CO₄³⁷⁺ as an even chain of five: a lower bound from the local energy, built term by term

An electron moves around these fixed nuclei, with positions (x, y, z) in bohr:
  1: charge 6 at (0, 0, −0.543)
  2: charge 8 at (0, 0, −0.303)
  3: charge 8 at (0, 0, −0.063)
  4: charge 8 at (0, 0, 0.177)
  5: charge 8 at (0, 0, 0.417)
E is the ground-state energy. In atomic units, without the constant repulsion between the nuclei, H = −∇²/2 + V, where V is the sum over the nuclei of −(charge)/(distance from the nucleus). Write Δ for ∇².
A variational calculation with many Gaussians gives E ≈ −131.8 (computed). The task is to prove a lower bound without a basis set.

Terms that are alike share a coefficient, and are written as sums:
  Σ is over all the nuclei
  Σ_A is over nucleus 1
  Σ_B is over nucleus 2
  Σ_C is over nucleus 3
  Σ_D is over nucleus 4
  Σ_F is over nucleus 5
  Σ_K is over the pair (1, 2), 0.24 apart
  Σ_L is over the pair (2, 3), 0.24 apart
  Σ_M is over the pair (3, 4), 0.24 apart
  Σ_N is over the pair (4, 5), 0.24 apart
Inside a sum, a is the electron's distance from the first nucleus and b from the second. So |∇a| = 1 and Δa = 2/a, and c = ∇a·∇b is the cosine of the angle between the directions to the two nuclei. Also r² = x² + y² + z².

The local energy of φ = exp(−S) is
  W = Hφ/φ = V + ΔS/2 − |∇S|²/2.
For any state ψ, integration by parts gives ⟨ψ|H − W|ψ⟩ = ∫|∇ψ − ψ∇φ/φ|²/2 ≥ 0, so E ≥ inf W (Barta's inequality). Here S must be finite inside the region. It may have cusps, but no kink across a surface, which would add a delta function to W. W is concave in the coefficients of S, so optimizing them is a convex problem with one constraint for each configuration, and only a few constraints are active. Adding a multiple of f to S changes W at the rate Δf/2 − ∇S·∇f. It can raise the best bound by at most its coefficient times the sum of these rates, weighted by the active constraints' Lagrange multipliers. Limits are for ε → 0⁺. Where W diverges, the constraint is that its leading coefficient is not negative, and the rates are those of that coefficient. The rates use the printed coefficients. Multipliers and optimized values are only computed. The multipliers add up to 1, apart from those where W diverges, and negligible ones are left out. “Proved” means that W ≥ the bound was verified for all configurations by interval arithmetic on boxes, with 1/r as a coordinate far away, and with each pole bounded through its coefficient. Proved bounds are rounded down, and the gaps and their percentages come from the bounds and E as printed.

Start with S = α Σ_A(a) + β Σ_B(a) + γ Σ_C(a) + δ Σ_D(a) + η Σ_F(a), a product of orbitals on all the nuclei. W's poles at the nuclei must not be negative, so α ≥ 6, β ≥ 8, γ ≥ 8, δ ≥ 8 and η ≥ 8. But far away all the ∇a are parallel, so |∇S|² tends to at least 1444, and the best bound is only −722. S needs each cusp only near its own nucleus.

Each new term comes from a scan of simple ones, with additive constants sized from the variational calculation. Every candidate in turn is added, with all the coefficients roughly optimized, and one is picked by how close its bound comes to the computed E, with a penalty for a long formula. The other candidates shown are sampled afterwards, favouring those that gain, but leaving out any that beat it or nearly tie. Pairs of the candidates shown are tried too, though some may be skipped. A pair is kept only if it looks clearly better than those tried that include the term picked and have no tiny coefficient. The search also tries dropping a term that it added earlier. These tries are reported only when they are adopted.

Round 1. About 420 candidates are tried for a term ζf, including these:
  f = Σ_K(ln(0.05 + (a − b)²)), Δf = Σ_K(4(a − b)/(a(0.05 + (a − b)²)) − 4(a − b)/(b(0.05 + (a − b)²)) + 4(1 − c)/(0.05 + (a − b)²) + 8(a − b)²(c − 1)/(0.05 + (a − b)²)²).
  f = Σ_L(1/(0.05 + ab)), Δf = Σ_L(−2a/(b(0.05 + ab)²) − 2b/(a(0.05 + ab)²) − 2c/(0.05 + ab)² + 2a²/(0.05 + ab)³ + 2b²/(0.05 + ab)³ + 4abc/(0.05 + ab)³).
  f = Σ_L((a − b)³), Δf = Σ_L(−6a²/b + 30a + 6b²/a − 30b − 12ac + 12bc).
  f = ln(Σ(exp(−10a))), for which, with m for the sum, ∇m = Σ((−10 exp(−10a))∇a), Δm = Σ((100 − 20/a) exp(−10a)) and Δf = Δm/m − |∇m|²/m².
  f = Σ_D(ln(0.05 + a²)), Δf = Σ_D(6/(0.05 + a²) − 4a²/(0.05 + a²)²).
With all the coefficients optimized again:
  f | best ζ | bound
  Σ_K(ln(0.05 + (a − b)²)) | −0.99 | −532
  Σ_L(1/(0.05 + ab)) | −0.34 | −199
  Σ_L((a − b)³) | no gain (meaning under about 1% of what is left to gain)
  ln(Σ(exp(−10a))) | −0.87 | −137
  Σ_D(ln(0.05 + a²)) | no gain
Keep ln(Σ(exp(−10a))), so that S = α Σ_A(a) + β Σ_B(a) + γ Σ_C(a) + δ Σ_D(a) + η Σ_F(a) + ζ ln(Σ(exp(−10a))).
With ζ = −0.87, η = 1.4, δ = 1.32, γ = 0.8, β = 1.6 and α = 0.8, E ≥ −137 is proved, which leaves a gap of 5.2 to the computed E.
At the optimum, the active constraints are:
  (1) (0.078, 0, 0.032), 0.12 from nucleus 3: multiplier 0.5
  (2) (0.05, 0, −0.14), 0.092 from nucleus 3: multiplier 0.2
  (3) (0, 0, 0.55), 0.13 from nucleus 5: multiplier 0.14
  (4) (0, 0, −0.37), 0.067 from nucleus 2: multiplier 0.1
  (5) (0, 0, 0.25), 0.073 from nucleus 4: multiplier 0.06
  (6) (ε, 0, −0.063), on nucleus 3: εW → γ − 8.35ζ − 8 (to three digits), multiplier 0.12

Round 2. About 380 candidates are tried for a term κf, including these:
  f = Σ_M((a − b)²), Δf = Σ_M(12 − 4a/b − 4b/a − 4c).
  f = ln(Σ_A(exp(−8a)) + Σ_B(exp(−8a)) + 2 Σ_C(exp(−8a)) + Σ_D(exp(−8a)) + Σ_F(exp(−8a))).
  f = Σ_L((a − b)²), Δf = Σ_L(12 − 4a/b − 4b/a − 4c).
  f = Σ_L(a/(a + b)), Δf = Σ_L(2/(a(a + b)) − 2(2 + c)/(a + b)² − 2a/(b(a + b)²) + 4a(1 + c)/(a + b)³).
  f = Σ_N(b/(0.05 + a)), Δf = Σ_N(2/(b(0.05 + a)) − 2b/(a(0.05 + a)²) − 2c/(0.05 + a)² + 2b/(0.05 + a)³).
With all the coefficients optimized again:
  f | rates at (1), (2), (3), (4), (5), (6) | weighted sum | best κ | bound
  Σ_M((a − b)²) | 2.9, −2.7, −0.50, −0.69, −5.0, −0.48 | 0.41 | no gain
  ln(Σ_A(exp(−8a)) + Σ_B(exp(−8a)) + 2 Σ_C(exp(−8a)) + Σ_D(exp(−8a)) + Σ_F(exp(−8a))) | −4.9, −23, 63, −25, −26, −6.8 | −3.1 | −0.63 | −134.9
  Σ_L((a − b)²) | −1.1, 3.7, −0.22, −5.6, −0.67, −0.48 | −0.50 | −0.33 | −136.7
  Σ_L(a/(a + b)) | −0.31, −0.67, 1.5, 6.8, 1.5, −4.2 | 0.19 | no gain
  Σ_N(b/(0.05 + a)) | −5.3, 2.6, −12, 3.7, 190, 0 | 8.0 | 0.011 | −136.8
Keep ln(Σ_A(exp(−8a)) + Σ_B(exp(−8a)) + 2 Σ_C(exp(−8a)) + Σ_D(exp(−8a)) + Σ_F(exp(−8a))), so that S = α Σ_A(a) + β Σ_B(a) + γ Σ_C(a) + δ Σ_D(a) + η Σ_F(a) + ζ ln(Σ(exp(−10a))) + κ ln(Σ_A(exp(−8a)) + Σ_B(exp(−8a)) + 2 Σ_C(exp(−8a)) + Σ_D(exp(−8a)) + Σ_F(exp(−8a))).
With κ = −0.6, ζ = −0.45, η = 1.62, δ = 1.18, γ = 0.14, β = 1.4 and α = 1, E ≥ −135 is proved, which leaves a gap of 3.2.
At the optimum, the active constraints are:
  (1) (0.085, 0, 0.069), 0.14 from nucleus 4: multiplier 0.41
  (2) (0.102, 0, 0.187), 0.10 from nucleus 4: multiplier 0.33
  (3) (0.08, 0, −0.14), 0.11 from nucleus 3: multiplier 0.1
  (4) (0, 0, −0.35), 0.047 from nucleus 2: multiplier 0.09
  (5) (0, 0, 0.58), 0.16 from nucleus 5: multiplier 0.07
  (6) (ε, 0, −0.063), on nucleus 3: εW → γ − 8.35ζ − 6.85κ − 8 (to three digits), multiplier 0.95

Round 3. About 370 candidates are tried for a term νf, including these:
  f = ln(Σ_A(exp(−6a)) + Σ_B(exp(−6a)) + 0.5 Σ_C(exp(−6a)) + Σ_D(exp(−6a)) + Σ_F(exp(−6a))).
  f = ln(Σ_A(exp(−10a)) + Σ_B(exp(−10a)) + Σ_C(exp(−10a)) + Σ_D(exp(−10a)) + 0.2 Σ_F(exp(−10a))).
  f = ln(Σ_A(exp(−15a)) + Σ_B(exp(−15a)) + Σ_C(exp(−15a)) + Σ_D(exp(−15a)) + 5 Σ_F(exp(−15a))).
  f = ln(Σ_A(exp(−6a)) + Σ_B(exp(−6a)) + 0.7 Σ_C(exp(−6a)) + Σ_D(exp(−6a)) + Σ_F(exp(−6a))).
With all the coefficients optimized again:
  f | rates at (1), (2), (3), (4), (5), (6) | weighted sum | best ν | bound
  ln(Σ_A(exp(−6a)) + Σ_B(exp(−6a)) + 0.5 Σ_C(exp(−6a)) + Σ_D(exp(−6a)) + Σ_F(exp(−6a))) | −3.0, 6.3, −1.6, −49, 56, −2.8 | −2.5 | −0.081 | −134.7
  ln(Σ_A(exp(−10a)) + Σ_B(exp(−10a)) + Σ_C(exp(−10a)) + Σ_D(exp(−10a)) + 0.2 Σ_F(exp(−10a))) | 5.4, 11, 4.6, −82, 98, −8.4 | −2.2 | −0.23 | −134.7
  ln(Σ_A(exp(−15a)) + Σ_B(exp(−15a)) + Σ_C(exp(−15a)) + Σ_D(exp(−15a)) + 5 Σ_F(exp(−15a))) | 32, 30, 20, −140, 130, −14 | 8.2 | 0.068 | −134.4
  ln(Σ_A(exp(−6a)) + Σ_B(exp(−6a)) + 0.7 Σ_C(exp(−6a)) + Σ_D(exp(−6a)) + Σ_F(exp(−6a))) | −2.3, 7.3, −1.5, −47, 56, −3.3 | −2.1 | −0.10 | −134.7
Keep ln(Σ_A(exp(−15a)) + Σ_B(exp(−15a)) + Σ_C(exp(−15a)) + Σ_D(exp(−15a)) + 5 Σ_F(exp(−15a))), so that S = α Σ_A(a) + β Σ_B(a) + γ Σ_C(a) + δ Σ_D(a) + η Σ_F(a) + ζ ln(Σ(exp(−10a))) + κ ln(Σ_A(exp(−8a)) + Σ_B(exp(−8a)) + 2 Σ_C(exp(−8a)) + Σ_D(exp(−8a)) + Σ_F(exp(−8a))) + ν ln(Σ_A(exp(−15a)) + Σ_B(exp(−15a)) + Σ_C(exp(−15a)) + Σ_D(exp(−15a)) + 5 Σ_F(exp(−15a))).
With ν = 0.07, κ = −0.56, ζ = −0.59, η = 1.7, δ = 0.91, γ = 0.24, β = 1.6 and α = 0.83, E ≥ −134.5 is proved, which leaves a gap of 2.7.
At the optimum, the active constraints are:
  (1) (0.102, 0, −0.089), 0.11 from nucleus 3: multiplier 0.584
  (2) (0.087, 0, 0.18), 0.087 from nucleus 4: multiplier 0.36
  (3) (0, 0, 0.58), 0.16 from nucleus 5: multiplier 0.03
  (4) (0, 0, −0.35), 0.047 from nucleus 2: multiplier 0.02
  (5) (0, 0, 0.195), 0.018 from nucleus 4: multiplier 0.006
  (6) (ε, 0, −0.063), on nucleus 3: εW → γ − 8.35ζ − 6.85κ − 14.2ν − 8 (to three digits), multiplier 0.93

Round 4. About 360 candidates are tried for a term τf, including these:
  f = Σ_B(1/(0.05 + a²)), Δf = Σ_B(8a²/(0.05 + a²)³ − 6/(0.05 + a²)²).
  f = ln(Σ_A(exp(−15a)) + Σ_B(exp(−15a)) + Σ_C(exp(−15a)) + 2 Σ_D(exp(−15a)) + Σ_F(exp(−15a))).
  f = Σ_M(ln(a + b)), Δf = Σ_M(2/(a(a + b)) + 2/(b(a + b)) − 2(1 + c)/(a + b)²).
  f = Σ_M(1/(a² + b²)), Δf = Σ_M(−12/(a² + b²)² + 8a²/(a² + b²)³ + 8b²/(a² + b²)³ + 16abc/(a² + b²)³).
One more from the sample is left out, because its weighted sum of rates is unreliable.
With all the coefficients optimized again:
  f | rates at (1), (2), (3), (4), (5), (6) | weighted sum | best τ | bound
  Σ_B(1/(0.05 + a²)) | 34, 47, 39, −710, 110, 0 | 24 | 0.0030 | −134.31
  ln(Σ_A(exp(−15a)) + Σ_B(exp(−15a)) + Σ_C(exp(−15a)) + 2 Σ_D(exp(−15a)) + Σ_F(exp(−15a))) | 24, −23, 130, −140, −660, −14 | −10 | −0.076 | −133.97
  Σ_M(ln(a + b)) | −12, −8.3, −26, −19, 120, 4.2 | −6.5 | −0.022 | −134.25
  Σ_M(1/(a² + b²)) | 470, 570, 97, 130, 810, 0 | 490 | 0.00015 | −134.32
Keep ln(Σ_A(exp(−15a)) + Σ_B(exp(−15a)) + Σ_C(exp(−15a)) + 2 Σ_D(exp(−15a)) + Σ_F(exp(−15a))), so that S = α Σ_A(a) + β Σ_B(a) + γ Σ_C(a) + δ Σ_D(a) + η Σ_F(a) + ζ ln(Σ(exp(−10a))) + κ ln(Σ_A(exp(−8a)) + Σ_B(exp(−8a)) + 2 Σ_C(exp(−8a)) + Σ_D(exp(−8a)) + Σ_F(exp(−8a))) + ν ln(Σ_A(exp(−15a)) + Σ_B(exp(−15a)) + Σ_C(exp(−15a)) + Σ_D(exp(−15a)) + 5 Σ_F(exp(−15a))) + τ ln(Σ_A(exp(−15a)) + Σ_B(exp(−15a)) + Σ_C(exp(−15a)) + 2 Σ_D(exp(−15a)) + Σ_F(exp(−15a))).
With τ = −0.07, ν = 0.09, κ = −0.78, ζ = −0.36, η = 1.8, δ = 0.9, γ = −0.04, β = 1.6 and α = 0.84, E ≥ −134.1 is proved, which leaves a gap of 2.3.
At the optimum, the active constraints with the largest multipliers, apart from those where W diverges, are:
  (1) (0.079, 0, 0.148), 0.084 from nucleus 4: multiplier 0.25
  (2) (0.07, 0, 0.02), 0.11 from nucleus 3: multiplier 0.24
  (3) (0.11, 0, −0.13), 0.13 from nucleus 3: multiplier 0.21
  (4) (0.16, 0, 0.25), 0.18 from nucleus 4: multiplier 0.2

Round 5. About 330 candidates are tried for a term ξf, including these:
  f = Σ_F(1/(0.005 + a²)), Δf = Σ_F(8a²/(0.005 + a²)³ − 6/(0.005 + a²)²).
  f = Σ_L(1/(0.05 + ab)).
  f = Σ_F(1/(0.02 + a²)), Δf = Σ_F(8a²/(0.02 + a²)³ − 6/(0.02 + a²)²).
  f = Σ_M((a − b)²/(a + b)²), Δf = Σ_M(4(a − b)/(a(a + b)²) − 4(a − b)/(b(a + b)²) + 4(1 − c)/(a + b)² − 4(a − b)²/(a(a + b)³) − 4(a − b)²/(b(a + b)³) + 12(1 + c)(a − b)²/(a + b)⁴).
  f = Σ_F(ln(0.005 + a²)), Δf = Σ_F(6/(0.005 + a²) − 4a²/(0.005 + a²)²).
  f = ln(Σ_A(exp(−15a)) + Σ_B(exp(−15a)) + Σ_C(exp(−15a)) + 30 Σ_D(exp(−15a)) + Σ_F(exp(−15a))).
  f = Σ_L(1/(0.02 + ab)), Δf = Σ_L(−2a/(b(0.02 + ab)²) − 2b/(a(0.02 + ab)²) − 2c/(0.02 + ab)² + 2a²/(0.02 + ab)³ + 2b²/(0.02 + ab)³ + 4abc/(0.02 + ab)³).
With all the coefficients optimized again:
  f | best ξ | bound
  Σ_F(1/(0.005 + a²)) | 0.00088 | −133.74
  Σ_L(1/(0.05 + ab)) | −0.0035 | −133.85
  Σ_F(1/(0.02 + a²)) | 0.0035 | −133.57
  Σ_M((a − b)²/(a + b)²) | no gain
  Σ_F(ln(0.005 + a²)) | −0.071 | −133.65
  ln(Σ_A(exp(−15a)) + Σ_B(exp(−15a)) + Σ_C(exp(−15a)) + 30 Σ_D(exp(−15a)) + Σ_F(exp(−15a))) | −0.0071 | −133.90
  Σ_L(1/(0.02 + ab)) | −0.00031 | −133.91
Keep Σ_F(1/(0.02 + a²)), so that S = α Σ_A(a) + β Σ_B(a) + γ Σ_C(a) + δ Σ_D(a) + η Σ_F(a) + ζ ln(Σ(exp(−10a))) + κ ln(Σ_A(exp(−8a)) + Σ_B(exp(−8a)) + 2 Σ_C(exp(−8a)) + Σ_D(exp(−8a)) + Σ_F(exp(−8a))) + ν ln(Σ_A(exp(−15a)) + Σ_B(exp(−15a)) + Σ_C(exp(−15a)) + Σ_D(exp(−15a)) + 5 Σ_F(exp(−15a))) + τ ln(Σ_A(exp(−15a)) + Σ_B(exp(−15a)) + Σ_C(exp(−15a)) + 2 Σ_D(exp(−15a)) + Σ_F(exp(−15a))) + ξ Σ_F(1/(0.02 + a²)).
With ξ = 0.0035, τ = −0.08, ν = 0.09, κ = −0.86, ζ = −0.285, η = 1.95, δ = 0.94, γ = −0.1, β = 1.3 and α = 1.29, E ≥ −133.64 is proved, which leaves a gap of 1.8.

So far, S = 1.29 Σ_A(a) + 1.3 Σ_B(a) − 0.1 Σ_C(a) + 0.94 Σ_D(a) + 1.95 Σ_F(a) − 0.285 ln(Σ(exp(−10a))) − 0.86 ln(Σ_A(exp(−8a)) + Σ_B(exp(−8a)) + 2 Σ_C(exp(−8a)) + Σ_D(exp(−8a)) + Σ_F(exp(−8a))) + 0.09 ln(Σ_A(exp(−15a)) + Σ_B(exp(−15a)) + Σ_C(exp(−15a)) + Σ_D(exp(−15a)) + 5 Σ_F(exp(−15a))) − 0.08 ln(Σ_A(exp(−15a)) + Σ_B(exp(−15a)) + Σ_C(exp(−15a)) + 2 Σ_D(exp(−15a)) + Σ_F(exp(−15a))) + 0.0035 Σ_F(1/(0.02 + a²))
gives E ≥ −133.64. The gap is 1.4% of the binding energy, −E.

The search went further. Those steps are left out, as each gained little or was not proved, but they did lead to a better bound. The best one proved is E ≥ −133.4, which leaves a gap of 1.6, and comes from
  S = 1.4 Σ_A(a) + 1.08 Σ_B(a) + 0.021 Σ_C(a) + 1.08 Σ_D(a) + 1.91 Σ_F(a) − 0.256 ln(Σ(exp(−10a))) − 0.9 ln(Σ_A(exp(−8a)) + Σ_B(exp(−8a)) + 2 Σ_C(exp(−8a)) + Σ_D(exp(−8a)) + Σ_F(exp(−8a))) + 0.08 ln(Σ_A(exp(−15a)) + Σ_B(exp(−15a)) + Σ_C(exp(−15a)) + Σ_D(exp(−15a)) + 5 Σ_F(exp(−15a))) − 0.13 ln(Σ_A(exp(−15a)) + Σ_B(exp(−15a)) + Σ_C(exp(−15a)) + 2 Σ_D(exp(−15a)) + Σ_F(exp(−15a))) + 0.004 Σ_F(1/(0.02 + a²)) + 0.07 ln(10 Σ_A(exp(−15a)) + Σ_B(exp(−15a)) + Σ_C(exp(−15a)) + Σ_D(exp(−15a)) + Σ_F(exp(−15a))).